Five protons and five neutrons in the 0f7/2 shell with a schematic force: bounds on the lowest I = 13, T = 0 level

Five protons and five neutrons occupy one j = 7/2 orbit, a finite basis of 16 states. In MeV,
H = n₀ − 2 n₁ + n₂ + 2 n₃ − 2 n₄ + 3 n₅ − n₆ − n₇,
where n_J counts the pairs of angular momentum J = 0, …, 7 (isospin 1 for even J, 0 for odd). Bound E, the lowest of the two levels with total spin I = 13 and isospin T = 0.

Bounds are rounded outwards (lower ones down, upper ones up), and the certificate's collected terms down. Gaps and percentages come from the printed numbers.

⟨H⟩ depends only on the mean n_J ≥ 0, so minimizing it under any conditions that every state obeys bounds E from below. There are 10·9/2 = 45 pairs, so E ≥ 45·(−2) = −90. Written as a sum over pairs, T² fixes Y = n₀ + n₂ + n₄ + n₆ at T(T + 1)/2 + 3·10·8/8 = 30. Likewise I² fixes X = 2 n₁ + 6 n₂ + 12 n₃ + 20 n₄ + 30 n₅ + 42 n₆ + 56 n₇ at I(I + 1) + 10·8·j(j + 1) = 182 + 1260 = 1442. These sum rules give −74.91, at n₄ = 329/11, n₆ = 1/11 and n₇ = 15.

The square of the rank-k multipole operator (k = 2, …, 7) can't be negative. Recoupled into pairs, it is G_k = 10 + 2 Σ R_k(J) n_J ≥ 0, with R_k(J) = −8(−1)^J{7/2 7/2 J; 7/2 7/2 k} (a 6j symbol). The isovector one (k ≥ 1) is G′_k = 30 + 2 (Σ_(J even) − 3 Σ_(J odd)) R_k(J) n_J ≥ 0. The six holes form pairs too. In a channel of w = 2J + 1 (singlet) or 3(2J + 1) (triplet) states, reordering the operators counts h_J = n_J + w(1 − 2·10/16) ≥ 0 of them, so n₀ ≥ 3/4, n₁ ≥ 3/4, n₂ ≥ 15/4, n₃ ≥ 7/4, n₄ ≥ 27/4, n₅ ≥ 11/4, n₆ ≥ 39/4 and n₇ ≥ 15/4. The SO(5) quasi-spin Casimir gives n₀ = [(10 − v)(12 − v)/4 + t(t + 1)]/8 at seniority v and reduced isospin t. State counting allows (v, t) = (6, 0), so n₀ = 3/4.

Of these 22 inequalities the minimum violates ten. Each step imposes the violated one that raises the bound most. Only the closest runners-up are named, and bounds come from the unrounded minima.
1. G′₂ = 30 + (210 n₀ − 510 n₁ + 98 n₂ − 30 n₃ − 70 n₄ + 330 n₅ − 70 n₆ − 294 n₇)/105 is −32 there. Imposing G′₂ ≥ 0 gives E ≥ −47.01, at n₄ = 259/11, n₅ = 70/13, n₆ = 71/11 and n₇ = 125/13. In its place, G₅ (which was −16) would give −58.71, n₅ ≥ 11/4 would give −60.66 and n₂ ≥ 15/4 would give −61.28.
2. G₅ = 10 − (6006 n₀ + 286 n₁ − 3146 n₂ + 78 n₃ + 2678 n₄ − 2178 n₅ + 742 n₆ − 98 n₇)/3003 is −8.37 there. Imposing G₅ ≥ 0 gives E ≥ −37.43, at n₂ ≈ 4.28, n₄ ≈ 17.91, n₅ = 127/30, n₆ ≈ 7.82 and n₇ = 323/30. In its place, n₂ ≥ 15/4 would give −38.61, G′₁ (which was −26) would give −41.69 and n₃ ≥ 7/4 would give −42.10.
3. G₆ = 10 + (858 n₀ − 286 n₁ − 286 n₂ + 442 n₃ − 286 n₄ + 106 n₅ − 22 n₆ + 2 n₇)/429 is −4.1 there. Imposing G₆ ≥ 0 gives E ≥ −33.48, at n₁ ≈ 3.92, n₂ ≈ 0.355, n₄ ≈ 11.85, n₅ = 432/65, n₆ = 783/44 and n₇ ≈ 4.43. In its place, n₃ ≥ 7/4 would give −33.75.
4. Imposing n₃ ≥ 7/4 gives E ≥ −32.85, at n₁ = 43/48, n₂ ≈ 2.830, n₃ = 7/4, n₄ ≈ 14.624, n₅ = 109/26, n₆ = 138/11 and n₇ ≈ 8.162. In its place, n₂ ≥ 15/4 would give −33.32.
5. Imposing n₀ ≥ 3/4 gives E ≥ −31.55, at n₀ = 3/4, n₂ ≈ 4.18, n₃ = 7/4, n₄ ≈ 14.38, n₅ = 191/60, n₆ ≈ 10.69 and n₇ = 151/15. In its place, G′₁ (which was −2.3) would give −32.72.
6. G′₁ = 30 − (126 n₀ − 354 n₁ + 102 n₂ − 234 n₃ + 46 n₄ − 18 n₅ − 42 n₆ + 294 n₇)/63 is −21.2 there. Imposing G′₁ ≥ 0 gives E ≥ −30.35, at n₀ = 3/4, n₁ ≈ 1.19, n₂ ≈ 2.98, n₃ = 7/4, n₄ ≈ 12.54, n₅ ≈ 3.92, n₆ ≈ 13.73 and n₇ ≈ 8.14. In its place, n₁ ≥ 3/4 would give −30.80.
7. Imposing n₂ ≥ 15/4 gives E ≥ −28.36, at n₀ = 3/4, n₁ = 23/18, n₂ = 15/4, n₃ = 7/4, n₄ = 993/88, n₅ ≈ 3.74, n₆ ≈ 14.22 and n₇ ≈ 8.23.
Now all 22 hold, and G₅ and G₆ are no longer tight. For a certificate, subtract the conditions with rounded multipliers, collect terms, and give all 45 pairs the lowest coefficient:
H ≥ H − 0.6464 G′₂ − 1.106 h₃ − 2.185 h₀ − 0.203 G′₁ − 2.602 h₂ + 2.006 (Y − 30) − 0.03256 (X − 1442)
≥ −25.3788 − 0.0658 n₀ − 0.0662 n₁ − 0.0660 n₂ − 0.0661 n₃ − 0.0661 n₄ − 0.0664 n₅ − 0.0660 n₆ − 0.0662 n₇
≥ −25.3788 − 45·0.0664 ≥ −28.37. The unrounded certificate, which isn't printed, proves the stronger −28.36.
Leaving out one group at a time, the linear program falls to −33.71 without the G′_k and to −33.39 without the hole pairs, and can spare seniority, the even-rank G_k or the odd-rank G_k.

Trial states in this sector bound E from above. One of greatest G₂, with n_J ≈ 0.75, 0.99, 4.96, 2.26, 8.66, 4.00, 15.62, 7.74, gives E ≤ −20.44. The best I = 13, T = 0 vector in 5 determinants (20 ms), with n_J ≈ 0.75, 1.28, 4.33, 2.33, 8.73, 4.12, 16.19, 7.28, gives E ≤ −21.39. The best vector's excess of 6.98 MeV over −28.37 comes from the certificate's terms (multiplier times value in the unrounded state), led by 0.6464·4.62 for G′₂ (43%), 0.203·8.96 for G′₁ (26%), 2.602·0.580 for h₂ (22%) and 1.106·0.579 for h₃ (9%).

For O of the form a†a†a† (T1) or a†a†a (T2), the three-body terms of O†O + OO† ≥ 0 cancel, which leaves 37 matrix conditions on the n_J, of size ≤ 8. Step 7 violates seven, above all T2 at rank 5/2 and isospin 1/2. That one implies 44 n₀ + 25 n₁ + 10 n₂ + 171 n₃ − 35 n₄ + 60 n₅ + 10 n₆ − 61 n₇ ≥ 0, where step 7 has −129, and this cut alone gives −27.08. With all 37, a minimum (uncertified) has n_J ≈ 0.75, 1.02, 3.81, 2.09, 10.46, 4.32, 14.98, 7.57.
conditions | E ≥ | gap | time
sum rules | −74.91 | 984% | <1 ms
linear program | −28.36 | 128% | 3 ms
+ T1 | −28.36 | 128% | 30 ms
+ T2 | −23.79 | 44% | 70 ms
Gaps to the upper bound are shares of the 5.44 MeV of binding below −15.95, the mean energy of all T = 0 states. So −23.79 ≤ E ≤ −21.39 MeV, with the lower bound from the T2 row, whose own certificate isn't printed.

Adding ⟨H⟩ ≤ −21.39 and extremizing each n_J encloses its mean in the true lowest state.
J | linear program | + T1, T2
0 | 0.75 to 0.75 | 0.75 to 0.75
1 | 0.75 to 2.19 | 0.75 to 1.47
2 | 3.75 to 6.43 | 3.75 to 4.94
3 | 1.75 to 4.29 | 1.78 to 3.07
4 | 6.80 to 11.29 | 8.48 to 10.72
5 | 2.75 to 5.24 | 3.71 to 4.90
6 | 14.21 to 18.07 | 14.72 to 16.70
7 | 6.50 to 8.61 | 6.80 to 7.78